Is there a gap in a qutrit chain with the moves 01 ↔ 22 and 10 ↔ 12?

Each site of an infinite chain has the states |0⟩, |1⟩, |2⟩, and H = Σhᵢ, where hᵢ acts on 2 consecutive sites as 3P₁ + P₂ + 2P₃, with orthogonal projectors on
P₁: |01⟩ − |22⟩
P₂: |10⟩ − |12⟩
P₃: the span of |02⟩, |20⟩, |21⟩
Bound Δ, the infimum of the positive spectrum over all finite defects and domain walls between zero-energy states.

All bounds are rounded outwards (lower ones down, upper ones up). The percentage width comes from the printed bounds.

Up to period 3, the repeating patterns on which no term acts are 0 and 1.

Upper bounds. H maps a finite defect in such patterns only to other shapes and positions of it, and any positive level among these is at least Δ. A search of hundreds of defects for low levels gave these examples:
- …000 21 000… and …000 212 000… form a closed class, which stays in place. On it 2H = [[9,−1], [−1,13]]. Here the lowest level is (11 − √5)/2 ≤ 4.382.
- …000 111… and …000 22 111… form a closed class, which stays in place. On it 2H = [[3,−3], [−3,11]]. Here the lowest level is 1.
- …111 000… and …111 2 000… form a closed class, which stays in place. On it 2H = [[1,−1], [−1,5]]. Here the lowest level is (3 − √5)/2 ≤ 0.381967.

On 3 sites, h₁+h₂ splits the strings on which it acts into connected classes:
001 022 (and 1 more with this spectrum): [[3,−3], [−3,7]]/2, characteristic polynomial x² − 5x + 3, eigenvalues (5 − √13)/2, (5 + √13)/2
002 (and 2 more with this spectrum): 2
010 012 201 220 222: [[4,−1,0,−3,0], [−1,4,0,0,−3], [0,0,7,0,−3], [−3,0,0,7,0], [0,−3,−3,0,6]]/2, characteristic polynomial 16x⁵ − 224x⁴ + 1124x³ − 2416x² + 2079x − 540, eigenvalues 0.450, 1.17, 2.80, 4.44, …
020 (and 2 more with this spectrum): 4
100 120: [[1,−1], [−1,5]]/2, characteristic polynomial x² − 3x + 1, eigenvalues (3 − √5)/2, (3 + √5)/2
101 102 121 122: [[4,0,−1,−3], [0,5,0,−1], [−1,0,5,0], [−3,−1,0,4]]/2, characteristic polynomial (x² − 3x + 1)(2x² − 12x + 17), eigenvalues (3 − √5)/2, (6 − √2)/2, (3 + √5)/2, (6 + √2)/2
110 112: [[1,−1], [−1,1]]/2, eigenvalues 0, 1
210 212: [[5,−1], [−1,5]]/2, eigenvalues 2, 3

A short certificate, checked exactly, is M = 0.62{h₁,h₂} + 0.38{h₂,h₃} + {h₁,h₃} + ΣᵢΣ_P aᵢ(P) g(P) Pᵢ ≥ 0, where h = Σg(P) P:
projector | g | a₁, a₂, a₃ | g − Σa
P₁ | 3 | 1.2, 1, 0.44 | 0.36
P₂ | 1 | 0.39, 0.24, 0.01 | 0.36
P₃ | 2 | 0.01, 1, 0.63 | 0.36
The anticommutators have total weight 1 at each distance up to 2, as in H², and farther terms commute and have products ≥ 0. So the translates of M add up to at most H² − 0.36H, and Δ ≥ 0.36.

Lower bounds. Let εₘ be the least nonzero level of m consecutive terms with open ends. Terms more than 1 apart commute, so their products are ≥ 0, and ‖h‖ ≤ 3. Squaring the block and adding its translates, as Knabe did, then gives Δ ≥ (mεₘ − 3)/(m − 1), which no length below makes positive. Gosset and Mozgunov's weights j(m + 1 − j) on the terms give (28/27)(ε₆ − 9/28) at m = 6. More flexibly, a semidefinite program makes Σᵢⱼhᵢhⱼ/(m − |i − j|) − γΣhᵢ/m + Y⊗1 − 1⊗Y ≥ 0 on the block, where Y acts on the excited states of m − 1 terms, within each class of strings that they connect. Over all translates Y cancels and only distant products are missing, so H² ≥ γH and Δ ≥ γ.
m | largest matrix | εₘ ≥ | in the class of | Gosset–Mozgunov | unknowns in Y | γ | seconds
2 | 5 | 0.3819 | 100 | none | 5 | fails (≈ −1.5) | 0.03
3 | 15 | 0.3819 | 1000 | none | 44 | 0.381965 | 0.1
4 | 45 | 0.3819 | 10000 | none | – | not run | 0.04
5 | 135 | 0.3819 | 100000 | none | – | not run | 0.1
6 | 405 | 0.3819 | 1000000 | 0.0627 | – | not run | 0.4

What mattered at m = 3. Each version of that inequality is limited by a worst block state (uncertified), whose products at distance 0, 1, … add up to about the best γ, in units of its energy. With Y = 0 it has 27, 59, 14% of its energy on successive terms (averaged over degenerate states), whereas Y forces equal shares.
version | % of its energy in the leading parts of h | products by distance | γ
Y = 0 | P₃: 59, P₁: 41 | 2.406, −2.551, ≈0 | none
no products beyond distance 1 | P₃: 60, P₁: 40 | 2.400, −2.400 | none
full | P₂: 72, P₃: 28 | 1.276, −0.894, ≈0 | 0.381965

So 0.381965 ≤ Δ ≤ 0.381967, a width of under 0.001% of the upper bound.